Closed-form bounds for a C₁₂H₁₂ hydrocarbon with one octagon in the Hubbard model

The molecule is C₁₂H₁₂, with the SMILES C=CC1=CC=CC(C=C)=CC=C1. Its 12 carbons, numbered in that order, have one π orbital each, and the 12 bonds are 1–2–…–9, 10–11–12, 3–12 and 7–10. The Hamiltonian is H = −t Σ hᵢⱼ + U Σ nᵢ↑nᵢ↓, where hᵢⱼ = Σσ (c†ᵢσ cⱼσ + h.c.) hops along a bond. Here t = 1 and U = 3, so energies are in units of t.

We bracket E₀, the lowest energy of this finite lattice model with 12 π electrons, from the bond graph and its spectrum. Working figures are rounded, while bounds come from interval arithmetic.

Bounds are rounded outwards (lower ones down, upper ones up), and working figures to the nearest. Gaps and percentages come from the printed bounds, and a percentage after “at least” is rounded down.

The graph is bipartite, with the six atoms 1, 3, 5, 7, 9 and 11 on one sublattice and six on the other, so by Lieb's theorem the ground state has spin 0. Its adjacency matrix A has two zero eigenvalues, and the others are ±x, where y = x² solves y⁵ − 12y⁴ + 52y³ − 100y² + 84y − 24 = 0. So x = 2.1753, 1.8478, 1.4142, 1.1260 and 0.7654. Dropping the repulsion gives E₀ ≥ −2Σx ≥ −14.658.

At half filling the repulsion equals 1.5Σ(nᵢ − 1)². Give each atom all of its repulsion and half of each hop. Its d neighbours act as one orbital with hopping √d/2, so that star's lowest energy is 0.75 − √(0.5625 + d). With two of degree 1, eight of degree 2 and two of degree 3, E₀ ≥ −2×0.5000 − 8×0.8508 − 2×1.1375 = −10.0814.

Langer and Mattis's bound splits H − 9 by spin, into two copies of Tσ + 0.75Σsᵢ(nᵢσ − ½), where Tσ is one spin's hopping and sᵢ = 2nᵢ,−σ − 1 = ±1 is conserved. With s the diagonal matrix of those signs, each is at least −½tr√(A² + 0.5625 − 0.75(As + sA)). Changing sign on one sublattice reverses only the last term, so by concavity it can be dropped:
E₀ ≥ 9 − tr√(A² + 0.5625) ≈ 9 − 2(2.3010 + 1.9942 + 1.6008 + 1.3529 + 1.0716) − 2×0.75 = −9.1410, and the certified bound is E₀ ≥ −9.141.

Counting closed walks avoids the eigenvalues. From tr A² = 24, Jensen's inequality gives E₀ ≥ 9 − 12√(2 + 0.5625) ≥ −10.210. The graph has 12 bonds, 14 two-bond paths, 16 three-bond paths and two three-armed stars, so tr A⁴ = 2×12 + 4×14 = 80 and tr A⁶ = 2×12 + 12×14 + 6×16 + 12×2 = 312. The Gauss rule with these moments of y = x² has nodes at the roots of 12y² − 57y + 34, 0.6995 and 4.0505, with weights 7.3429 and 4.6571. It can only overestimate √(y + 0.5625), whose fourth derivative is negative, so E₀ ≥ −9.252, which recovers 90% of the 1.069 that Jensen lost.

For upper bounds, let the two spins fill the negative levels of −A with opposite staggered potentials ±Δ. At Δ = 1, with ω = √(x² + Δ²), each eigenvalue ±x contributes −x²/ω to the hopping energy and Δ/ω to the total staggered moment.

x | eigenvalues | ω | x²/ω | Δ/ω
2.1753 | 2 | 2.394 | 1.977 | 0.418
1.8478 | 2 | 2.101 | 1.625 | 0.476
1.4142 | 2 | 1.732 | 1.155 | 0.577
1.1260 | 2 | 1.506 | 0.842 | 0.664
0.7654 | 2 | 1.259 | 0.465 | 0.794
0.0000 | 2 | 1.000 | 0.000 | 1.000

The hopping energy is −12.128, and the moment per atom is m = 0.6548. Each atom's double occupancy is (1 − mᵢ²)/4, and uneven moments only lower the total, so this spin-density wave's repulsion is at most 9(1 − m²) ≈ 5.141, and E₀ ≤ −6.986. A self-consistent unrestricted determinant reaches −7.023, with |n↑ − n↓| = 0.77 (1, 9), 0.65 (4, 6, 10, 12), 0.62 (2, 5, 8, 11) and 0.53 (3, 7) on the atoms in brackets.

A product of singlets puts the two-electron ground state on 1–2, 3–12, 4–5, 6–7, 8–9 and 10–11 (1.5 − √6.25 = −1.0000 each). The other six bonds average to zero, so E₀ ≤ −6.000.

With the unrestricted determinant, −9.141 ≤ E₀ ≤ −7.023, a gap of 30% of that state's binding energy from separate atoms. A Lanczos vector over 853,776 determinants reaches −8.174, so at least 54% of that gap is on the upper side. Redoing the closed-form constructions at other U gives:

U | E₀ ≥ | ≤ spin-density wave | ≤ product of singlets | gap to the best of these
0.5 | −13.469 | −13.207 | −10.593 | 2.0%
1 | −12.398 | −11.779 | −9.369 | 5.3%
2 | −10.586 | −9.101 | −7.416 | 16%
4 | −7.985 | −5.542 | −4.970 | 44%
8 | −5.129 | −2.938 | −2.832 | 75%
16 | −2.861 | −1.492 | −1.477 | 92%